Second-order bounds on the number of promoted electrons in triplet LiN

LiN has a bond of 1.86 Å, with z pointing from Li to N. Ĥ is the Coulomb Hamiltonian of 6 electrons (4 more are frozen) in 10 orbitals: 3σ² 4σ² 1π² of Hartree–Fock (ROHF) in cc-pVTZ, and the 6 virtual combinations with the largest summed exchange integrals with them. Its rounded integrals define a finite-basis problem, not the continuum one. Energies are in Eh, with totals counted from E(ROHF) = −61.829 Eh. The spin-averaged Fock levels are 3σ −0.826 (88% on N), 4σ −0.305 (96% on N), 1π −0.061 (95% on N), 5σ 2.921, 2π 3.136, 6σ 3.235 and 1δ 3.291. Percentages are uncertified weights of orbitals on atoms and, below, of vectors in excitations i → a of the ROHF determinant (only the largest are listed).

ψ is the lowest of 1746 ³A₂ states (in C₂v), and A is the number of promoted electrons, the total occupation of the orbitals that ROHF leaves empty. Operators are projected on these states. Enclose ⟨A⟩ in ψ with a width quadratic in the error of the trial states φ: configuration interaction truncated by excitation rank. A sharp floor under the second level may be used. Bounds are rounded outwards. Widths are taken from the printed bounds; other table entries, intermediate steps and diagnostics use unrounded values.

As exceptions, shares of the width and ratios quoted in the text come from the printed numbers. The bound s on the sine of φ's angle to ψ is rounded up.

The one-electron matrix of A has the rounded eigenvalues 0 (×4), 1 (×6). Filling the unrounded ones from either end with 4 up spins and 2 down spins gives A₋ = 0 ≤ A ≤ A₊ = 6. The second ³A₂ level (95% 4σ → 5σ), rounded down, is β = 2.583. A verified Cholesky factorization of Ĥ − β plus a rank-one term proves that only ψ lies below it (this step needs the whole matrix, and is not timed below). Let E and a be the means in φ, r = (Ĥ − E)φ, σ = ‖r‖ and f = (A − a)φ. By Temple and Eckart, the sine of φ's angle to ψ is at most s = σ/√(σ² + (β − E)²).

For x ⊥ φ, subtracting [Ĥ, |x⟩⟨φ| − |φ⟩⟨x|] from A leaves ⟨A⟩ unchanged since ψ is an eigenstate (the hypervirial theorem). In φ, the mean becomes a′ = a − 2⟨r, x⟩ and the spread ρ = ‖f − Kx‖, where K is Ĥ − E projected off φ. Splitting ψ along and across φ then puts ⟨A⟩ between a′ ∓ 2sρ + s²(A∓ − a′ ∓ 2σ‖x‖), and solving Kx ≈ f removes the term linear in s.

CISDT has E = −0.0471 and σ = 0.03013, so s = 0.03013/√(0.03013² + 2.6301²) ≈ 0.0115. It has a = 0.013572, ‖f‖ = 0.1459 and ⟨r, f⟩ = 0. On f, K has mean 5.7774 and root mean square 5.9259, so the best multiple is x = (5.7774/5.9259²) f = 0.165 f, with ρ = 0.1459×√(1 − (5.7774/5.9259)²) ≈ 0.0325. With x minimizing ρ among m vectors f, Kf, …:
m | ms | ρ | ‖x‖ | a′ | 2sρ | lower | upper
0 | – | 0.146 | 0 | 0.013572 | 0.00334 | 0.0102 | 0.0178
1 | 18 | 0.0325 | 0.0240 | 0.013572 | 0.000744 | 0.0128 | 0.0152
2 | 31 | 0.0148 | 0.0267 | 0.013660 | 0.000338 | 0.0133 | 0.0148
4 | 53 | 0.00133 | 0.0280 | 0.013617 | 3.04×10⁻⁵ | 0.01358 | 0.01444
8 | 77 | 4.14×10⁻⁵ | 0.0280 | 0.013618 | 9.49×10⁻⁷ | 0.01361 | 0.01441

At m = 4 the bounds are 0.013617 − 3.04×10⁻⁵ − 0.000131×(0.014 + 0.0017) and 0.013617 + 3.04×10⁻⁵ + 0.000131×(5.986 + 0.0017). The two terms in ρ are then 7.1% of the width, against 88% at m = 0. The last x is 24% 3σ → 1δ, 17% 3σ 4σ → 1π 2π and 9.3% 4σ 1π → 2π 1δ, and its largest contributions to a′ − a are 9.5×10⁻⁶ (3σ 4σ² → 2π² 1δ), 3.0×10⁻⁶ (4σ² 1π² → 2π² 1δ²) and 2.3×10⁻⁶ (3σ² 4σ² → 2π² 6σ²).

Diagonalization gives 0.0136430, from which these errors are counted. Each row uses the first m within 15% of its best width (before clipping to A's range), and the last column divides its width by 0.0136, the distance from ROHF's 0 to the uncertified true 0.0136 (A₋ or A₊ marks a bound no better than that):
φ | dimension | σ | s | error of a | of the last a′ | width at m = 0 | m used | lower | upper | relative width
ROHF | 1 | 0.497 | 0.190 | −0.014 | −0.014 | 0.22 | 0 | A₋ | 0.22 | 16
CIS | 21 | 0.457 | 0.174 | −0.011 | −0.011 | 0.21 | 1 | A₋ | 0.19 | 14
CISD | 162 | 0.0564 | 0.0215 | −0.00027 | −9.7×10⁻⁵ | 0.016 | 4 | 0.0134 | 0.0164 | 0.22
CISDT | 654 | 0.0301 | 0.0115 | −7.1×10⁻⁵ | −2.5×10⁻⁵ | 0.0076 | 4 | 0.01358 | 0.01444 | 0.063
CISDTQ | 1350 | 0.00196 | 0.000745 | −3.7×10⁻⁷ | −7.8×10⁻⁸ | 0.00045 | 8 | 0.0136428 | 0.0136463 | 0.00026

For ROHF the commutator gains less than 15%. From CIS to CISDTQ, s falls 230-fold, the plain width 470-fold and the corrected one 54000-fold. The largest changes of occupation from ROHF are 3σ −0.008, 4σ −0.006, 2π +0.005, 6σ +0.002 and 1δ +0.005 (uncertified).

Changing Li–N from 1.86 Å, with new orbitals, CISDTQ gives:
Li–N | ROHF | range | s | m | ρ | a′ | lower | upper
1.60 Å | 0 | [0, 6] | 0.00071 | 8 | 2.4×10⁻⁵ | 0.0136937 | 0.0136936 | 0.0136967
2.20 Å | 0 | [0, 6] | 0.00083 | 8 | 4.7×10⁻⁵ | 0.0137404 | 0.0137402 | 0.0137445
2.50 Å | 0 | [0, 6] | 0.00099 | 8 | 9.6×10⁻⁵ | 0.0142612 | 0.0142610 | 0.0142673
3.00 Å | 0 | [0, 6] | 0.0020 | 16 | 5.3×10⁻⁶ | 0.017919 | 0.017919 | 0.017942

So ⟨A⟩ is lower at 1.86 Å than at any other value shown.